Bounds from concavity in the Kondo–Heisenberg model on the dimerized chain at n = 1

Spin-½ electrons move on an infinite one-dimensional lattice with sites A and B in each cell. Each site i also has a localized spin ½, labelled i′. Each cell's bonds, with the far end's cell offset in brackets, are of two types:
  α (strong): A–B, with t = 1, J′ = 0.5
  β (weak): B–A(1), with t = 0.3, J′ = 0.04
Each site has two bonds.

  H = Σ_bonds [−t T_ij + J′ S_i′·S_j′] + Σ_sites J_K S_i·S_i′,

with T_ij = Σ_σ (c†_iσ c_jσ + h.c.) and S_i the spin at i. Here J_K = −2. There is n = 1 electron per site, and e is the ground-state energy per site. Let x = 0.3 be the hopping on the β bonds. What do energy bounds at other values of x prove about w = ⟨∂H/∂x⟩ per site, in any ground state at x = 0.3?

Bounds on e and w are rounded outwards (lower ones down, upper ones up). Gaps come from the printed numbers.

Here w = −0.5⟨T_ij on β bonds⟩, averaged over equivalent terms. The ground state at x = 0.3 is a trial state at any other x, so e(x) ≤ e(0.3) + (x − 0.3)w. A lower bound at a larger x therefore limits w from below, and one at a smaller x from above.

Lower bounds come from Anderson's argument. In a symmetry-averaged state equivalent terms have equal means, so one cell of H has the same mean as any cluster operator h with the same total coefficient for each type of term. That mean is at least the lowest level of h over all particle numbers. All sites are equivalent. The coefficients are optimized on the sites A0 B0 A1, and then on A0 B0 A1 B1 A2, there with T_ij and S_i·S_j allowed on further pairs, in 5 s a point. Sites are named by position, so B1 is site B of cell 1. Upper bounds are from matrix-product states of bond dimension up to 56. The gap between the two is given relative to the energy that the upper bound gains over uncorrelated sites, filled at random so as to minimize just the on-site terms.

At x = 0.3, with sites numbered from 1 as listed, the coefficients on three sites round to
  h = −T_12 − 0.3 T_23 − 1.02 S_1·S_1′ − 2.98 S_2·S_2′ + 0.5 S_1′·S_2′ + 0.04 S_2′·S_3′.
With 0, 1, 2, … electrons the lowest levels are about −0.38, −1.72, −2.785, −2.787, −2.785, −1.72, −0.38. The proved minimum gives e ≥ −2.7868/2 = −1.3934. A separate certificate, not shown, has less rounded coefficients, and its own minimum over all particle numbers gives −1.3933.

At x = 0.6, the coefficients on three sites round to
  h = −T_12 − 0.6 T_23 − 0.63 S_1·S_1′ − 3.38 S_2·S_2′ + 0.01 S_3·S_3′ + 0.5 S_1′·S_2′ + 0.04 S_2′·S_3′.
The levels are about −0.38, −1.91, −3.004, −3.013, −3.004, −1.91, −0.38. The proved minimum gives e ≥ −3.0126/2 = −1.5063. A separate certificate with less rounded coefficients gives −1.5049.

The table's other lower bounds, including all those on 5 sites, come from separate certificates that are not shown. Unless stated otherwise, what follows uses the better lower bound in each row.
x | lower bound, 3 sites | lower bound, 5 sites | upper bound | uncorrelated sites | gap
0 | −1.3549 | −1.3548 | – | – | –
0.075 | −1.3573 | −1.3560 | – | – | –
0.15 | −1.3645 | −1.3600 | −1.3595 | −0.5000 | 0.058%
0.225 | −1.3765 | −1.3667 | – | – | –
0.3 | −1.3933 | −1.3766 | −1.3742 | −0.5000 | 0.27%
0.45 | −1.4407 | −1.4065 | – | – | –
0.6 | −1.5049 | −1.4511 | −1.4343 | −0.5000 | 1.8%
0.9 | −1.6730 | −1.5854 | – | – | –
1.2 | −1.8789 | −1.7724 | – | – | –

The chords from x = 0.3 are:
  to 0: w ≤ (−1.3742 + 1.3548)/0.3 ≤ −0.064
  to 0.075: w ≤ (−1.3742 + 1.3560)/0.225 ≤ −0.080
  to 0.15: w ≤ (−1.3742 + 1.3600)/0.15 ≤ −0.094
  to 0.225: w ≤ (−1.3742 + 1.3667)/0.075 ≤ −0.100
  to 0.45: w ≥ (−1.4065 + 1.3742)/0.15 ≥ −0.216
  to 0.6: w ≥ (−1.4511 + 1.3742)/0.3 ≥ −0.257
  to 0.9: w ≥ (−1.5854 + 1.3742)/0.6 ≥ −0.352
  to 1.2: w ≥ (−1.7724 + 1.3742)/0.9 ≥ −0.443
So −0.216 ≤ w ≤ −0.100, from x = 0.45 and 0.225. The trial state has −0.131 (uncertified). With three sites the range is −0.436 to −0.075.

At x = 0.15 the best chords go to 0.225 and 0.075: w ≥ (−1.3667 + 1.3595)/0.075 ≥ −0.096 and w ≤ (−1.3595 + 1.3560)/0.075 ≤ −0.046, against −0.065 in the trial state.
At x = 0.6 the best chords go to 0.9 and 0.3: w ≥ (−1.5854 + 1.4343)/0.3 ≥ −0.504 and w ≤ (−1.4343 + 1.3766)/0.3 ≤ −0.192, against −0.272 in the trial state.
Thus w falls by at least 0.096 from x = 0.15 to 0.6. Concavity also fills in the table: e(0.375) is at least the average of −1.3766 and −1.4065, so at least −1.3916, and at most −1.3742 + 0.075 × (−0.100) ≤ −1.3817.